19 free fermions in a floor plan of twelve rectangles

A B · ·
C D E ·
F G H I
J K L ·

The lettered columns are 1, 1, 1 and 3 wide, and the rows, from the top, 1, 1, 1 and 2 high. Spinless fermions fill the lowest 19 levels λₙ of the continuum −∇² in their union, which has hard walls. Bound each level and the total energy. How sharp is Yang's inequality?

Bounds are rounded outwards (lower ones down, upper ones up). Gaps and percentages come from the printed bounds.

With area 17, the Li–Yau bound on the sum is 2π×19²/17 ≥ 133.4. Cutting the region into rectangles, and freeing each side that isn't entirely wall, lowers every level. A rectangle's levels are π² times the sum of (half-waves/length)² along x and y:

piece | size | hard on | levels/π²
AB | 2×1 | left, right, top | (1/2)² + (1/2)² = 1/2; 1 + (1/2)² = 5/4; too high: (1/2)² + (3/2)² = 5/2
CDEFGHJKL | 3×4 | left, bottom | (1/6)² + (1/8)² = 25/576; (1/6)² + (3/8)² = 97/576; (1/2)² + (1/8)² = 17/64; (1/2)² + (3/8)² = 25/64; (1/6)² + (5/8)² = 241/576; (1/2)² + (5/8)² = 41/64; (5/6)² + (1/8)² = 409/576; (1/6)² + (7/8)² = 457/576; (5/6)² + (3/8)² = 481/576; (1/2)² + (7/8)² = 65/64; (5/6)² + (5/8)² = 625/576; (1/6)² + (9/8)² = 745/576; (7/6)² + (1/8)² = 793/576; (5/6)² + (7/8)² = 841/576; (7/6)² + (3/8)² = 865/576; too high: (1/2)² + (9/8)² = 97/64
I | 3×1 | right, bottom, top | (1/6)² + 1 = 37/36; (1/2)² + 1 = 5/4; too high: (5/6)² + 1 = 61/36

Hard partitions raise every level:

piece | size | levels/π²
AB | 2×1 | (1/2)² + 1 = 5/4; 1 + 1 = 2; too high: (3/2)² + 1 = 13/4
CDEFGHJKL | 3×4 | (1/3)² + (1/4)² = 25/144; (1/3)² + (1/2)² = 13/36; (2/3)² + (1/4)² = 73/144; (1/3)² + (3/4)² = 97/144; (2/3)² + (1/2)² = 25/36; (2/3)² + (3/4)² = 145/144; 1 + (1/4)² = 17/16; (1/3)² + 1 = 10/9; 1 + (1/2)² = 5/4; (2/3)² + 1 = 13/9; 1 + (3/4)² = 25/16; (1/3)² + (5/4)² = 241/144; (4/3)² + (1/4)² = 265/144; 1 + 1 = 2; too high: (2/3)² + (5/4)² = 289/144
I | 3×1 | (1/3)² + 1 = 10/9; (2/3)² + 1 = 13/9; 1 + 1 = 2; too high: (4/3)² + 1 = 25/9

Crouzeix–Raviart levels μₙ on triangles of diameter at most h give 1/λₙ ≤ 1/μₙ + (0.1893h)² (Liu). This proves λ₂₂ ≥ 20.8, which lets the Lehmann–Goerisch method turn 21 piecewise polynomial Ritz functions into lower bounds. Level by level, there are four lower bounds and two upper ones:

n | ≥ cut | ≥ enclosing 6×5 box | ≥ Liu | ≥ Lehmann | ≤ Ritz | ≤ partitioned
1 | 0.42 | 0.66 | 1.55 | 1.5597 | 1.5598 | 1.72
2 | 1.66 | 1.49 | 3.03 | 3.0508 | 3.0509 | 3.57
3 | 2.62 | 1.85 | 4.45 | 4.4965 | 4.4966 | 5.01
4 | 3.85 | 2.67 | 5.17 | 5.2051 | 5.2052 | 6.65
5 | 4.12 | 2.86 | 6.55 | 6.6099 | 6.6100 | 6.86
6 | 4.93 | 3.82 | 7.51 | 7.5779 | 7.5780 | 9.94
7 | 6.32 | 4.04 | 8.89 | 9.0237 | 9.0238 | 10.49
8 | 7.00 | 4.64 | 9.82 | 9.9383 | 9.9385 | 10.97
9 | 7.83 | 4.78 | 10.73 | 10.8460 | 10.8461 | 10.97
10 | 8.24 | 5.96 | 10.88 | 11.0128 | 11.0130 | 12.34
11 | 10.02 | 6.02 | 11.56 | 11.7143 | 11.7144 | 12.34
12 | 10.14 | 6.59 | 12.38 | 12.5640 | 12.5641 | 14.26
13 | 10.70 | 7.24 | 13.20 | 13.3848 | 13.3851 | 14.26
14 | 12.33 | 7.41 | 14.13 | 14.3310 | 14.3314 | 15.43
15 | 12.33 | 7.93 | 15.39 | 15.6535 | 15.6548 | 16.52
16 | 12.76 | 8.43 | 15.79 | 16.0541 | 16.0550 | 18.17
17 | 13.58 | 8.78 | 16.18 | 16.4676 | 16.4685 | 19.74
18 | 14.41 | 10.14 | 18.32 | 18.6613 | 18.6636 | 19.74
19 | 14.82 | 10.26 | 18.58 | 18.9566 | 18.9653 | 19.74

Below, bracketing sums the cut and partitioned columns, and the finer Liu row and the last row sum theirs. The other rows are separate runs. Rows with a polynomial degree use Lehmann–Goerisch and Ritz, on meshes that are plain or graded towards the re-entrant corners. Liu's totals are compared with the last upper bound.

method | size | total ≥ | total ≤ | gap/upper | time
bracketing | 3 and 3 pieces | 158 | 229 | 31% | –
Liu, h = 0.56 | 384 edges | 169.3 | – | 18% | 60 ms
Liu, h = 0.14 | 6432 edges | 204.1 | – | 1.5% | 0.9 s
degree 2 | 113 functions | no bound, as Ritz value 21 is 23.94 | 222.7 | – | 10 ms
degree 3 | 271 functions | 199.1 | 208.6 | 4.6% | 40 ms
degree 3, graded | 595 functions | 201.8 | 208.1 | 3.0% | 80 ms
degree 5, graded | 2631 functions | 207.107 | 207.125 | 0.0087% | 0.2 s

In the plane, Yang's second inequality limits each level to three times the mean of those before it. For n = 2 to 19, the Ritz values make that at most 4.68, 6.92, 9.11, 10.8, 12.6, 14.3, 16.1, 17.8, 19.5, 20.8, 22.2, 23.5, 24.7, 26.0, 27.4, 28.7, 30.0, 31.4. It comes closest at n = 2, where Lehmann's bound is 65% of the limit.